NH⁷⁺ at a bond length of 0.3: a two-sided bound from Temple's inequality, and the terms that raise the lower bound

An electron moves around two fixed nuclei on the z axis: A, of charge 7, at z = −0.15, and B, of charge 1, at z = 0.15. Its distances are a from A and b from B. E is the ground-state energy. In atomic units, without the constant Coulomb energy between A and B,
  H = −∇²/2 + V, with V = −7/a − 1/b.
The task is to bound E from both sides, without a basis set. Proved bounds are rounded outwards at each step, starting from unrounded values. The window and the final percentages come from the printed energies, and a number after “at most” is rounded up.

Use the prolate spheroidal coordinates λ = 10(a + b)/3 and μ = 10(a − b)/3, and let p = λ² − μ², so that λ ≥ 1, −1 ≤ μ ≤ 1 and V = 40μ/p − 160λ/(3p). The lowest state is unique and has no nodes, so it is a function of λ and μ. With Δ = ∇²,
  |∇λ|² = 400(λ² − 1)/(9p), |∇μ|² = 400(1 − μ²)/(9p), ∇λ·∇μ = 0, Δλ = 800λ/(9p), Δμ = −800μ/(9p).

Let E₁ be the next level among states of this form, or the start of their continuum if there is none. On these states (H − E)(H − E₁) ≥ 0, as no level lies between. For a trial state with mean ⟨H⟩ < E₁ and variance σ² = ⟨H²⟩ − ⟨H⟩², that gives
  ⟨H⟩ − σ²/(E₁ − ⟨H⟩) ≤ E ≤ ⟨H⟩ (Temple's inequality).
E₁ may be replaced by a proved lower bound that is still above ⟨H⟩, but not by a variational estimate, which is too high. So first bound E₁ from below.

Give the nuclei shares κ₁ and κ₂ of the kinetic energy, with κ₁ + κ₂ = 1. The two parts are hydrogen-like, with levels −49/(2κ₁n²) and −1/(2κ₂n²) for n ≥ 1. At the best split, these add up to −(7/n₁ + 1/n₂)²/2. By Weyl's inequality, n₁ = n₂ = 1 bounds the lowest level, and n₁ = 2, n₂ = 1 the second. This proves E₁ ≥ −10.125.

That argument ignores how much the two nuclei's lowest orbitals overlap. The Birman–Schwinger principle uses it. Let T = (k² − ∇²)/2. The eigenvalues of T⁻¹(1/a) are 1/(kn) for n ≥ 1, and the largest belongs to the Sturmian exp(−ka). So in the inner product ⟨f|T|g⟩,
  kT⁻¹(7/a + 1/b) ≤ 4 + (7Π₁ + Π₂)/2,
where Π₁ and Π₂ project on the two nuclei's Sturmians. Their overlap is O = (1 + w) exp(−w), with w = 0.3k, so the second largest eigenvalue of 7Π₁ + Π₂ is Λ = 4 − √(9 + 7O²). At most one level lies below −k²/2 if 4 + Λ/2 ≤ k. Iterate, working from unrounded values and rounding k up:
  k | O | Λ | 4 + Λ/2
  4.5 | 0.6092 | 0.5944 | 4.2972
  4.3 | 0.6304 | 0.5676 | 4.2838
  4.29 | 0.6314 | 0.5662 | 4.2831
The condition holds at k = 4.29, which proves E₁ ≥ −9.3.

The better of these is E₁ ≥ −9.3. Now take ψ = P exp(−S). For any function g,
  H(g exp(−S)) = (Wg + ∇S·∇g − Δg/2) exp(−S), with W = V + ΔS/2 − |∇S|²/2.
The variance is the mean square of Hψ/ψ − ⟨H⟩, the deviation of the local energy. Each round shows how much of it lies in a few regions, but chooses its term by scanning a fixed list of 18 terms for P and 3 for S. A constant in a denominator is tried at two values, and the better is used. Terms are ranked by the lower bound that they give. The best term, one of the next four, the one with the lowest ⟨H⟩ and a few drawn at random are shortlisted and optimized more thoroughly, and the best of them is kept. A large variational calculation, which is no part of the proof, is done first to set the regions and the constants, to measure gains and to judge when to stop.
The tables below are only computed. Those of the shortlists use unrounded values, and leave out near-ties with the best. For each state that is kept, P is optimized again after S is rounded, and ⟨H⟩ and σ² are enclosed by quadrature with rigorous error bounds.

Start with S = 1.09λ + μ and P = 1. The local energy is
  W = −11881(λ² − 1)/(450p) − 200(1 − μ²)/(9p) − 44λ/(9p) − 40μ/(9p),
so its mean and variance follow from those of its terms, which are shown rounded:
  term | mean | covariances with the terms so far
  (λ² − 1)/p | 0.71352 | 0.06061
  (1 − μ²)/p | 0.28648 | −0.06061, 0.06061
  λ/p | 0.77774 | −0.0562, 0.0562, 0.3044
  μ/p | −0.28648 | 0.0170, −0.0170, −0.2605, 0.2940
Then ⟨H⟩ ≈ −27.73378 and σ² ≤ 1.16. Temple's correction is at most 1.16/18.4 ≤ 0.0631, which proves −27.7969 ≤ E ≤ −27.7337.

Round 1. Of five regions, which may overlap, those with the most variance are:
  region | probability | share of σ² | mean deviation there
  a < 0.08 | 11% | 10% | 0.1
  b < 0.2 | 9% | 78% | −1.3
  μ > 0.2 | 8% | 78% | −1.8
With S = αλ + βμ, some shortlisted terms for P have these values of ∇S·∇g − Δg/2:
  g = λμ: (400αμ(λ² − 1) + 400βλ(1 − μ²))/(9p)
  g = μ²: (400(3μ² − 1) + 800β(μ − μ³))/(9p)
  g = λ²μ²: (400(μ² − λ²) + 800α(λ³μ² − λμ²) + 800β(λ²μ − λ²μ³))/(9p)
  g = 1/(1 + λ − μ): (400(λ + μ)/(1 + λ − μ)² + 400α(1 − λ²)/(1 + λ − μ)² + 400β(1 − μ²)/(1 + λ − μ)² + 400(μ² − λ²)/(1 + λ − μ)³)/(9p)
With all the parameters optimized again for each shortlisted term:
  term | its coefficient | ⟨H⟩ | σ² | lower bound
  λμ in P | −0.051 | −27.70308 | 1.46 | −27.7825
  μ² in P | 0.046 | −27.74333 | 0.170 | −27.7526
  λ²μ² in P | 0.011 | −27.72808 | 1.05 | −27.7853
  μ³ in S | 0.0098 | −27.73671 | 1.01 | −27.7915
  1/(1 + λ − μ) in P | 0.21 | −27.72563 | 0.701 | −27.7637
Keep μ² in P. Rounded, S = 1.084λ + 0.94μ and P = 1 + 0.044μ².
Then ⟨H⟩ ≈ −27.743390 and σ² ≤ 0.171. Temple's correction is at most 0.171/18.4 ≤ 0.00930, which proves −27.75269 ≤ E ≤ −27.74338.

Round 2. Of five regions, which may overlap, those with the most variance are:
  region | probability | share of σ² | mean deviation there
  b < 0.2 | 9% | 53% | 0.28
  λ > 2.94 | 9% | 13% | 0.48
  μ > 0.2 | 9% | 47% | 0.14
With S = αλ + βμ, some shortlisted terms for P have these values of ∇S·∇g − Δg/2:
  g = λ³: (1200(λ − 2λ³) + 1200α(λ⁴ − λ²))/(9p)
  g = μ⁵: (2000(3μ⁵ − 2μ³) + 2000β(μ⁴ − μ⁶))/(9p)
  g = 1/λ: (400/λ³ + 400α/λ² − 400α)/(9p)
  g = μ: (400β(1 − μ²) + 400μ)/(9p)
With all the parameters optimized again for each shortlisted term:
  term | its coefficient | ⟨H⟩ | σ² | lower bound
  μ³ in S | −0.013 | −27.743943 | 0.0576 | −27.74707
  λ³ in P | −0.00092 | −27.743746 | 0.150 | −27.75189
  μ⁵ in P | 0.0062 | −27.743898 | 0.0895 | −27.74875
  1/λ in P | −0.017 | −27.744617 | 0.125 | −27.75140
  1/(1 + λ − μ) in P | 0.057 | −27.742165 | 0.166 | −27.75118
  μ in P | −0.25 | −27.743897 | 0.0524 | −27.74674
Keep μ in P, although 1/λ in P gives a lower ⟨H⟩. Rounded, S = 1.083λ + 0.7μ and P = 1 + 0.088μ² − 0.25μ.
Then ⟨H⟩ ≈ −27.743758 and σ² ≤ 0.0553. Temple's correction is at most 0.0553/18.4 ≤ 0.00301, which proves −27.74677 ≤ E ≤ −27.74375.

Round 3. Of five regions, which may overlap, those with the most variance are:
  region | probability | share of σ² | mean deviation there
  a < 0.08 | 10% | 12% | −0.09
  λ > 2.94 | 9% | 45% | 0.51
  μ < −0.95 | 7% | 12% | −0.03
With S = αλ + βμ, some shortlisted terms for P have these values of ∇S·∇g − Δg/2:
  g = λ²: (400(1 − 3λ²) + 800α(λ³ − λ))/(9p)
  g = 1/(5 + λ − μ): (400(λ + μ)/(5 + λ − μ)² + 400α(1 − λ²)/(5 + λ − μ)² + 400β(1 − μ²)/(5 + λ − μ)² + 400(μ² − λ²)/(5 + λ − μ)³)/(9p)
With all the parameters optimized again for each shortlisted term:
  term | its coefficient | ⟨H⟩ | σ² | lower bound
  λ² in P | −0.0057 | −27.745002 | 0.0161 | −27.74587
  μ⁴ in S | −0.0019 | −27.743866 | 0.0505 | −27.74661
  1/(5 + λ − μ) in P | −0.38 | −27.744174 | 0.0448 | −27.74661
  1/λ in P | −0.018 | −27.745178 | 0.0125 | −27.74586
  λμ in P | −0.0029 | −27.743873 | 0.0525 | −27.74672
  λ³ in P | −0.00093 | −27.744843 | 0.0252 | −27.74621
Keep 1/λ in P. Rounded, S = 1.094λ + 0.71μ and P = 1 + 0.0836μ² − 0.234μ − 0.018/λ.
Then ⟨H⟩ ≈ −27.7451868 and σ² ≤ 0.0125. Temple's correction is at most 0.0125/18.4 ≤ 6.80×10⁻⁴, which proves −27.745867 ≤ E ≤ −27.745186.

Round 4. Of five regions, which may overlap, those with the most variance are:
  region | probability | share of σ² | mean deviation there
  b < 0.2 | 9% | 32% | 0.03
  λ > 2.94 | 9% | 36% | 0.21
  μ > 0.2 | 9% | 33% | 0.14
With S = αλ + βμ, some shortlisted terms for P have these values of ∇S·∇g − Δg/2:
  g = μ³: (1200(2μ³ − μ) + 1200β(μ² − μ⁴))/(9p)
  g = μ⁴: (800(5μ⁴ − 3μ²) + 1600β(μ³ − μ⁵))/(9p)
With all the parameters optimized again for each shortlisted term:
  term | its coefficient | ⟨H⟩ | σ² | lower bound
  μ⁵ in P | −0.0011 | −27.7451680 | 0.0123 | −27.745834
  μ³ in P | 0.0028 | −27.7451983 | 0.0120 | −27.745848
  μ⁴ in P | 0.0030 | −27.7451936 | 0.00855 | −27.745657
  λ² in P | −0.0033 | −27.7454004 | 0.00598 | −27.745725
Keep μ⁴ in P, although λ² in P gives a lower ⟨H⟩. Rounded, S = 1.094λ + 0.69μ and P = 1 + 0.0855μ² − 0.255μ − 0.018/λ + 0.0029μ⁴.
Then ⟨H⟩ ≈ −27.7452009 and σ² ≤ 0.00850. Temple's correction is at most 0.00850/18.4 ≤ 4.62×10⁻⁴, which proves −27.745663 ≤ E ≤ −27.745200.

Round 5. Of five regions, which may overlap, those with the most variance are:
  region | probability | share of σ² | mean deviation there
  λ > 2.94 | 9% | 52% | 0.21
  μ < −0.95 | 7% | 12% | −0.03
  μ > 0.2 | 9% | 16% | 0.08
With S = αλ + βμ, some shortlisted terms for P have these values of ∇S·∇g − Δg/2:
  g = λ: (400α(λ² − 1) − 400λ)/(9p)
With all the parameters optimized again for each shortlisted term:
  term | its coefficient | ⟨H⟩ | σ² | lower bound
  μ³ in P | 0.014 | −27.7452658 | 0.00636 | −27.745611
  μ³ in S | −0.017 | −27.7452669 | 0.00605 | −27.745595
  λ² in P | −0.0034 | −27.7453995 | 0.00219 | −27.745518
  λ³ in P | −0.00044 | −27.7453897 | 0.00340 | −27.745574
  λ²μ² in P | no gain (meaning under about 1% of what is left to gain)
  λ in P | −0.015 | −27.7452455 | 0.00660 | −27.745603
Keep λ² in P. Rounded, S = 1.083λ + 0.688μ and P = 1 + 0.0855μ² − 0.26μ − 0.011/λ + 0.0031μ⁴ − 0.0034λ².
Then ⟨H⟩ ≈ −27.7454011 and σ² ≤ 0.00218. Temple's correction is at most 0.00218/18.4 ≤ 1.19×10⁻⁴, which proves −27.745521 ≤ E ≤ −27.745401.
The last table's best bound is within the search's tolerance of the large calculation's E, so stop here.

The window is 1.2×10⁻⁴ wide, at most 4.4×10⁻⁶ of the binding energy below the continuum at 0. The large variational calculation gives E ≈ −27.745477 and E₁ ≤ −8.2 (computed). So 37% of the window lies below E, and a better bound on E₁ could cut Temple's correction by at most 6%.